Magnetization curves of an Ising model on the cubic lattice of linked octahedra, with J₁, J₂, J₃, J₄ and J₅

The infinite cubic lattice of linked octahedra consists of the integer points (x, y, z) with exactly two coordinates divisible by 3, with metric R² = x² + y² + z². Each site has a spin σ = ±1, and H = Σ J σᵢσⱼ, counting each pair once, with couplings labelled by symmetry class.

class | R² | example | pairs per site
1 | 1 | (1,0,0) to (2,0,0) | 1/2
2 | 2 | (1,0,0) to (0,1,0) | 2
3 | 4 | (−1,0,0) to (1,0,0) | 1/2
4 | 5 | (2,0,0) to (0,1,0) | 4
5 | 8 | (2,0,0) to (0,2,0) | 2

Bound the least energy per site E₀ at each magnetization M from 0 to 1/3, for (J₁, J₂, J₃, J₄, J₅) = (20, 8, 7, 7, 8).

With spatial averages M = ⟨σ⟩ and C = ⟨σᵢσⱼ⟩, the energy per site is E = (1/2)J₁C₁ + 2J₂C₂ + (1/2)J₃C₃ + 4J₄C₄ + 2J₅C₅. An inequality that holds in every state of a small cluster can be averaged over all the cluster's symmetry images. That makes it a linear constraint on these moments in any configuration, periodic or not. Below, a, b, c, … are the values on a cluster's sites, in order, and brackets give the classes of their pairs. Coexisting domains of two structures attain the chord between their points (M, E). Kanamori's method proves a chord to be E₀ by writing E minus the chord as a sum of nonnegative terms.

For (20, 8, 7, 7, 8), E = 10C₁ + 16C₂ + (7/2)C₃ + 28C₄ + 16C₅. A search of periodic cells suggests these structures, with moments (M, C₁, C₂, C₃, C₄, C₅):
I: σ = −1 only at (0,2,0), (0,0,1), (0,0,2), with periods (3,0,0), (0,3,0), (0,0,3) (6-site cell); (0, 1/3, −1/3, 1/3, −1/3, −1/3); E = −31/2
II: σ = −1 only where 4y + 3z ≡ 0, 1, 2, 3 mod 12 (24-site cell); (1/6, 1/3, −1/6, 0, −1/4, −1/3); E = −35/3
III: σ = −1 only where x ≡ 1, 2 mod 3 (6-site cell); (1/3, 1, −1/3, 1, −1/3, −1/3); E = −13/2

On the equilateral triangle a (2,0,0), b (0,2,0), c (0,0,2) [all pairs in class 5], ⟨(a+b+c)²⟩ = 3 + 6C₅ ≥ 1, as the sum is odd, so L₁ = 1 + 3C₅ ≥ 0.
On the regular octahedron a (0,0,−1), b (0,−1,0), c (−1,0,0), d (1,0,0), e (0,1,0), f (0,0,1) [ab, ac, ad, ae, bc, bd, bf, ce, cf, de, df, ef in class 2; af, be, cd in 3], ⟨(a+b+c+d+e+f−1)²⟩ = 7 − 12M + 24C₂ + 6C₃ ≥ 1, so L₂ = 1 − 2M + 4C₂ + C₃ ≥ 0.
On a (1,0,0), b (2,0,0), c (0,1,0), d (0,2,0), e (0,0,1), f (0,0,2) [ab, cd, ef in 1; ac, ae, ce in 2; ad, af, bc, be, cf, de in 4; bd, bf, df in 5], ⟨(a+b+c+d+e+f−1)²⟩ = 7 − 12M + 6C₁ + 6C₂ + 12C₄ + 6C₅ ≥ 1, so L₃ = 1 − 2M + C₁ + C₂ + 2C₄ + C₅ ≥ 0.
On a (0,0,−2), b (0,0,−1), c (0,−2,0), d (0,−1,0), e (−2,0,0), f (−1,0,0), g (1,0,0), k (2,0,0), l (0,1,0), m (0,2,0), o (0,0,1), p (0,0,2), add these lines, whose means follow the arrows:
  −8(a + b + c + d + e + f + g + k + l + m + o + p) → −96M
  8(ab + cd + ef + gk + lm + op) → 48C₁
  4(bd + bf + bg + bl + df + dg + do + fl + fo + gl + go + lo) → 48C₂
  8(bo + dl + fg) → 24C₃
  8(ad + af + ag + al + bc + be + bk + bm + cf + cg + co + de + dk + dp + el + eo + fm + fp + gm + gp + kl + ko + lp + mo) → 192C₄
  7(ac + ae + ak + am + ce + ck + cp + em + ep + km + kp + mp) → 84C₅
Over 2¹² states the least sum is −84, so L₄ = 7 − 8M + 4C₁ + 4C₂ + 2C₃ + 16C₄ + 7C₅ ≥ 0.
Chord I–II is exact, as E − (23M − 31/2) = L₁ + (3/2)L₂ + 6L₃ + L₄ ≥ 0.
On the tetrahedron a (−1,0,0), b (1,0,0), c (0,2,0), d (0,0,2) [ab in 3; ac, ad, bc, bd in 4; cd in 5], ⟨(a+b+c+d−1)²⟩ = 5 − 8M + 2C₃ + 8C₄ + 2C₅ ≥ 1, so L₅ = 2 − 4M + C₃ + 4C₄ + C₅ ≥ 0.
Chord II–III is exact, as E − (31M − 101/6) = (4/3)L₁ + (3/2)L₂ + 10L₃ + 2L₅ ≥ 0.

So in a field, with energy E − hM, M = 0 for 0 < h < 23 and M = 1/6 for 23 < h < 31. A linear program at fixed M also bounds E₀, starting from the range that the one-site moment leaves each term alone (Fréchet's inequalities). The table gives its bound at the M of I, II and III as larger clusters are admitted, and the worst gap there, relative to the 31/2 by which I beats a random arrangement with the same M, which has E = 0.

M | 0 | 1/6 | 1/3 | gap
each term alone (Fréchet) | −147/2 | −49 | −49/2 | 374%
plus L on ≤ 3 sites | −377/6 | −131/3 | −49/2 | 305%
plus L on ≤ 4 sites | −93/2 | −199/6 | −119/6 | 200%
plus L on ≤ 6 sites | −101/6 | −35/3 | −13/2 | 8.6%
plus L on ≤ 12 sites | −31/2 | −35/3 | −13/2 | 0

The searches whose results were kept took 0.3 s, with candidate clusters and inequalities already listed.